Local energies for the spin-1/2 XXZ model on a graph of seven sites and nine bonds

The bonds ⟨ij⟩ are 1–2, 1–3, 2–3, 2–4, 2–5, 3–4, 3–5, 5–6, 5–7. H = Σ J [Δ SᵢᶻSⱼᶻ − SᵢˣSⱼˣ − SᵢʸSⱼʸ], in the sector whose total Sᶻ is N below its maximum. Enclose the lowest eigenvalue E₀ for
  (a) N = 2; J = 4; Δ = 4
  (b) N = 2; J = 4; Δ = 0
  (c) N = 2; J = 4; Δ = 1/2

Bounds are rounded outwards (lower ones down, upper ones up). Percentages come from the rounded numbers as printed.

(a) No off-diagonal element is positive, so by Perron–Frobenius some ground state is nonnegative and has every symmetry. Up to the site permutations (1 4), (2 3) and (6 7), the amplitudes (with their weights) are ψ₁ on ↓↓↑↑↑↑↑ (4), ψ₂ on ↓↑↑↓↑↑↑ (1), ψ₃ on ↓↑↑↑↓↑↑ (2), ψ₄ on ↓↑↑↑↑↓↑ (4), ψ₅ on ↑↓↓↑↑↑↑ (1), ψ₆ on ↑↓↑↑↓↑↑ (2), ψ₇ on ↑↓↑↑↑↓↑ (4), ψ₈ on ↑↑↑↑↓↓↑ (2), ψ₉ on ↑↑↑↑↑↓↓ (1). The weight w counts the configurations that share an amplitude. H is symmetric for the squared norm Σ wψ², and ⟨H⟩ = Σ wψ(Hψ)/Σ wψ². On the amplitudes, H acts as
  (Hψ)₁ = 2ψ₁ − 2ψ₂ − 2ψ₃ − 2ψ₅
  (Hψ)₂ = −8ψ₁ + 4ψ₂
  (Hψ)₃ = −4ψ₁ − 12ψ₃ − 4ψ₄ − 4ψ₆
  (Hψ)₄ = −2ψ₃ + 12ψ₄ − 4ψ₇
  (Hψ)₅ = −8ψ₁ − 12ψ₅ − 4ψ₆
  (Hψ)₆ = −4ψ₃ − 2ψ₅ − 14ψ₆ − 4ψ₇
  (Hψ)₇ = −4ψ₄ − 2ψ₆ − 6ψ₇ − 2ψ₈
  (Hψ)₈ = −4ψ₇ + 12ψ₈ − 2ψ₉
  (Hψ)₉ = −4ψ₈ + 20ψ₉
The row sums are −4, −4, −24, 6, −24, −24, −14, 6, 16, so E₀ ≥ −24 (Gershgorin).

For any positive ψ, the lowest level is a weighted average of the entry-by-entry ratios Hψ/ψ, as the overlap of ψ with that nonnegative ground state shows. So the least ratio is a lower bound (Barta), while ⟨H⟩ is an upper bound. ψ = (1, 1, 3, 1, 3, 4, 1, 1, 1) gives Hψ = (−12, −4, −60, 2, −60, −78, −20, 6, 16), with ratios −12, −4, −20, 2, −20, −19.5, −20, 6, 16. The least gives E₀ ≥ −20, and ⟨H⟩ = (−48 − 4 − 360 + 8 − 180 − 624 − 80 + 12 + 16)/(4 + 1 + 18 + 4 + 9 + 32 + 4 + 2 + 1) = −84/5 = −16.8.

ψ = (3, 2, 14, 2, 15, 20, 4, 1, 1) gives Hψ = (−56, −16, −268, −20, −284, −382, −74, −6, 16), with ratios of about −18.67, −8, −19.14, −10, −18.93, −19.1, −18.5, −6, 16. The least gives E₀ ≥ −134/7 ≥ −19.1429, and ⟨H⟩ = (−672 − 32 − 7504 − 160 − 4260 − 15280 − 1184 − 12 + 16)/(36 + 4 + 392 + 16 + 225 + 800 + 64 + 2 + 1) = −7272/385 ≤ −18.8883.

Hence −19.1429 ≤ E₀ ≤ −18.8883, a gap of 3.7% of the trial energy's depth below the best unsymmetrized configuration (at −12). Numerically (uncertified) E₀ ≈ −18.9655, so the lower bound has 70% of the slack.

(b) Now
  (Hψ)₁ = −2ψ₁ − 2ψ₂ − 2ψ₃ − 2ψ₅
  (Hψ)₂ = −8ψ₁
  (Hψ)₃ = −4ψ₁ − 4ψ₄ − 4ψ₆
  (Hψ)₄ = −2ψ₃ − 4ψ₇
  (Hψ)₅ = −8ψ₁ − 4ψ₆
  (Hψ)₆ = −4ψ₃ − 2ψ₅ − 2ψ₆ − 4ψ₇
  (Hψ)₇ = −4ψ₄ − 2ψ₆ − 2ψ₇ − 2ψ₈
  (Hψ)₈ = −4ψ₇ − 2ψ₉
  (Hψ)₉ = −4ψ₈
The row sums are −8, −8, −12, −6, −12, −12, −10, −6, −4, so E₀ ≥ −12.

ψ = (3, 3, 4, 2, 5, 5, 3, 2, 1) gives Hψ = (−30, −24, −40, −20, −44, −48, −28, −14, −8), with ratios of about −10, −8, −10, −10, −8.8, −9.6, −9.33, −7, −8. The least gives E₀ ≥ −10, and ⟨H⟩ = (−360 − 72 − 320 − 160 − 220 − 480 − 336 − 56 − 8)/(36 + 9 + 32 + 16 + 25 + 50 + 36 + 8 + 1) = −2012/213 ≤ −9.4460.

ψ = (12, 10, 17, 9, 19, 20, 12, 6, 3) gives Hψ = (−116, −96, −164, −82, −176, −194, −112, −54, −24), with ratios of about −9.67, −9.6, −9.65, −9.11, −9.26, −9.7, −9.33, −9, −8. The least gives E₀ ≥ −97/10 = −9.7, and ⟨H⟩ = (−5568 − 960 − 5576 − 2952 − 3344 − 7760 − 5376 − 648 − 72)/(576 + 100 + 578 + 324 + 361 + 800 + 576 + 72 + 9) = −2688/283 ≤ −9.4982.

Hence −9.7 ≤ E₀ ≤ −9.4982, a gap of 2.1% of the trial energy's depth below the best unsymmetrized configuration (at 0). Numerically E₀ ≈ −9.5075, so the lower bound has 95% of the slack.

(c) Now
  (Hψ)₁ = −(3/2)ψ₁ − 2ψ₂ − 2ψ₃ − 2ψ₅
  (Hψ)₂ = −8ψ₁ + (1/2)ψ₂
  (Hψ)₃ = −4ψ₁ − (3/2)ψ₃ − 4ψ₄ − 4ψ₆
  (Hψ)₄ = −2ψ₃ + (3/2)ψ₄ − 4ψ₇
  (Hψ)₅ = −8ψ₁ − (3/2)ψ₅ − 4ψ₆
  (Hψ)₆ = −4ψ₃ − 2ψ₅ − (7/2)ψ₆ − 4ψ₇
  (Hψ)₇ = −4ψ₄ − 2ψ₆ − (5/2)ψ₇ − 2ψ₈
  (Hψ)₈ = −4ψ₇ + (3/2)ψ₈ − 2ψ₉
  (Hψ)₉ = −4ψ₈ + (5/2)ψ₉
The row sums are −15/2, −15/2, −27/2, −9/2, −27/2, −27/2, −21/2, −9/2, −3/2, so E₀ ≥ −27/2.

ψ = (3, 3, 5, 2, 6, 6, 3, 2, 1) gives Hψ = (−65/2, −45/2, −103/2, −19, −57, −65, −63/2, −11, −11/2), with ratios of about −10.83, −7.5, −10.3, −9.5, −9.5, −10.83, −10.5, −5.5, −5.5. The least gives E₀ ≥ −65/6 ≥ −10.8334, and ⟨H⟩ = (−390 − 135/2 − 515 − 152 − 342 − 780 − 378 − 44 − 11/2)/(36 + 9 + 50 + 16 + 36 + 72 + 36 + 8 + 1) = −1337/132 ≤ −10.1287.

ψ = (5, 4, 8, 3, 9, 10, 5, 2, 1) gives Hψ = (−99/2, −38, −84, −63/2, −187/2, −105, −97/2, −19, −11/2), with ratios of about −9.9, −9.5, −10.5, −10.5, −10.39, −10.5, −9.7, −9.5, −5.5. The least gives E₀ ≥ −21/2 = −10.5, and ⟨H⟩ = (−990 − 152 − 1344 − 378 − 1683/2 − 2100 − 970 − 76 − 11/2)/(100 + 16 + 128 + 36 + 81 + 200 + 100 + 8 + 1) = −6857/670 ≤ −10.2343.

Hence −10.5 ≤ E₀ ≤ −10.2343, a gap of 3.0% of the trial energy's depth below the best unsymmetrized configuration (at −3/2). Numerically E₀ ≈ −10.2537, so the lower bound has 93% of the slack.